Weighted clusters for the SU(4) Heisenberg model on the J₁–J₂–J₃ honeycomb lattice, J = (1, 0.4, 0.2)

SU(4) spins, each with four colours, sit on the infinite J₁–J₂–J₃ honeycomb lattice. Its 2D cell has two sites (A1, A2), and A2(−1,0) is A2 shifted by (−1,0) cells. Each cell's twelve bonds form three symmetry classes:
class 1, J₁ = 1: A1–A2, A1–A2(−1,0), A1–A2(0,−1) (first neighbours, making a connected net)
class 2, J₂ = 0.4: A1–A1(1,0), A1–A1(0,1), A1–A1(1,−1), A2–A2(1,0), A2–A2(0,1), A2–A2(1,−1) (second neighbours, making separate nets)
class 3, J₃ = 0.2: A1–A2(1,−1), A1–A2(−1,1), A1–A2(−1,−1) (third neighbours, making separate nets)
H = Σ J Pᵢⱼ counts each bond once. Pᵢⱼ swaps two sites' colours. Bound the ground-state energy per site, e.

Bounds are rounded outwards (lower ones down, upper ones up), and a tiny safety margin can shift even round values. Gaps and percentages come from the printed numbers.

Let p₁, p₂, p₃ be the means of ⟨P⟩ over each class. Then e = 1.5 p₁ + 1.2 p₂ + 0.3 p₃. The contents of Young diagrams with at most four rows show 3p₁ + p₂ ≥ −3 on a four-arm star (A1, A2, A1(1,0), A2(−1,0), A2(0,−1)), 3p₁ + 6p₂ ≥ −3 on a nine-arm star and 6p₁ + 6p₂ + 3p₃ ≥ −5 on a 6-site simplex (A1, A2, A1(1,0), A2(0,−1), A1(1,−1), A2(1,−1)). Multiplying by 0.24, 0.06 and 0.1 and summing gives e ≥ −1.4000.

Any state bounds e from above. These repeat a unit along the given cell vectors, perhaps with commuting or disjoint gates on top, so that interval arithmetic can evaluate them on the infinite lattice.
optimized unit | repeated by | e ≤
eight unentangled spins | (2,−2) (1,1) | 0.2 + 10⁻⁶
one 8-site cluster | (2,−2) (1,1) | −0.6338
one 8-site cluster joined by four 2-site gates | (2,−2) (1,1) | −0.6338

For Anderson's cluster bound, spread one cell's total couplings, 3 for p₁, 2.4 for p₂ and 0.6 for p₃, over the matching terms in a cluster, to make an operator W. Averaged over its symmetry copies, ⟨W⟩ = 2e in the ground state, so e ≥ λ/2 for its lowest eigenvalue λ. The weights can be tuned, and other terms added with weights that cancel over equivalent places, since neither changes that average. These are five of 38 clusters tried with tuned weights, each the best trade-off of bound and simplicity in its size range, except IV, picked as a weaker contrast:
I, A1 with four of its twelve neighbours: A1, A2(−1,0), A2(0,−1), A1(−1,0), A1(0,−1)
II, A1 with six of its twelve neighbours: A1, A2, A2(−1,0), A2(0,−1), A2(−1,−1), A1(−1,0), A1(0,−1)
III, a tetrahedron with four of its 18 neighbours: A1, A2, A1(1,0), A2(0,−1), A1(1,−1), A2(1,−1), A1(0,1), A2(−1,0)
IV, a class-3 bond with six of its 18 neighbours: A1, A2(1,−1), A2(−1,0), A1(2,−1), A1(0,1), A1(0,−1), A2(1,0), A2(1,−2)
V, A1 with nine of its twelve neighbours: A1, A2, A2(−1,0), A2(0,−1), A1(1,0), A1(−1,0), A1(0,1), A1(0,−1), A1(1,−1), A1(−1,1)

The table has certified lower bounds on e, with the number of free weights in brackets. The gap is from a row's best bound to the best trial state's energy, relative to 1.3838, that state's depth below the infinite-temperature energy 0.75.
cluster | sites | bonds by class | equal weights | tuned weights | added pair terms | added three-site terms | gap | seconds
I | 5 | 4+4+2 | −1.7657 | −1.6876 (3) | none free | −1.6876 (6) | 76% | 0.1
II | 7 | 7+8+3 | −1.4311 | −1.2553 (8) | none free | −1.2552 (19) | 45% | 0.4
III | 8 | 8+10+4 | −1.5605 | −1.1710 (10) | −1.1695 (11) | −1.1319 (28) | 36% | 1
IV | 8 | 2+4+7 | −2.8455 | −2.2746 (2) | −2.1716 (4) | −2.1237 (8) | 108% | 0.6
V | 10 | 9+15+6 | −1.3570 | −1.0496 (4) | none free | not run | 30% | 3
On V, tuned weights close 43% of the gap from −1.3570 and added pair terms none. The 7 sites of II beat the 8 of IV by 0.8685.

Number the sites of V from 1 to 10. Each row's terms share its weight evenly.
for | terms | equal weight | mean in a ground state of that W | tuned weight
p₁ | 1–2, 1–3, 1–4 | 1 | −0.362 | 1.762
p₁ | 2–5, 2–7, 3–6, 3–10, 4–8, 4–9 | 2 | −0.937 | 1.238
p₂ | 1–5, 1–6, 1–7, 1–8, 1–9, 1–10 | 0.96 | −0.146 | 1.725
p₂ | 2–3, 2–4, 3–4 | 0.48 | 0.105 | 0.556
p₂ | 5–7, 6–10, 8–9 | 0.48 | −0.880 | −0.065
p₂ | 5–9, 6–8, 7–10 | 0.48 | −0.087 | 0.184
p₃ | 2–9, 2–10, 3–7, 3–8, 4–5, 4–6 | 0.6 | 0.125 | 0.6
Equal weights let p₂ be −0.880 on 5–7 but 0.105 on the equivalent 2–3. Tuning gives these two terms the weights −0.022 and 0.19, and both means become −0.127 in a mixture of the tuned W's lowest states. For the Young diagrams [3,3,3,1], [4,2,2,2], [5,2,2,1], [4,3,2,1], [3,3,2,2], W's lowest levels are −2.0992, −2.0990, −2.0989, −2.0988, −2.0553, and no other sector goes below the least of them. With these rounded weights, interval Cholesky factorization proves W ≥ −2.0992, so e ≥ −1.0496.

So −1.0496 ≤ e ≤ −0.6338, which is 0.8338 to 1.2496 below the unentangled state's 0.2.
uncertified mean | optimum of cluster V | best trial state | difference × coefficient in e
p₁ | −0.6191 | −0.4535 | 0.2484
p₂ | −0.1266 | −0.0414 | 0.1022
p₃ | 0.1034 | 0.3200 | 0.0650
The last column adds up to 0.4156, which differs from cluster V's gap of 0.4158 owing to rounding.

Retuning cluster III, without added terms, at other values of J₂ gives these bounds, beside its uncertified means:
J₂ | e ≥ | p₁ | p₂ | p₃
−0.2 | −1.0703 | −0.34 | 0.83 | −0.20
0 | −1.0189 | −0.64 | −0.01 | −0.22
0.2 | −1.0550 | −0.69 | −0.13 | 0.19
0.6 | −1.4139 | −0.14 | −0.78 | 0.64
0.8 | −1.9708 | 0.16 | −0.98 | 0.46
1.2 | −3.1590 | 0.22 | −1.00 | 0.34
Used as a trial state at another J₂, the original ground state has energy e + (3p₂)(J₂ − 0.4), which can't be below that row's bound. Since e ≤ −0.6338, J₂ = −0.2 gives p₂ ≤ (−1.0703 + 0.6338)/(−1.8) ≤ 0.243.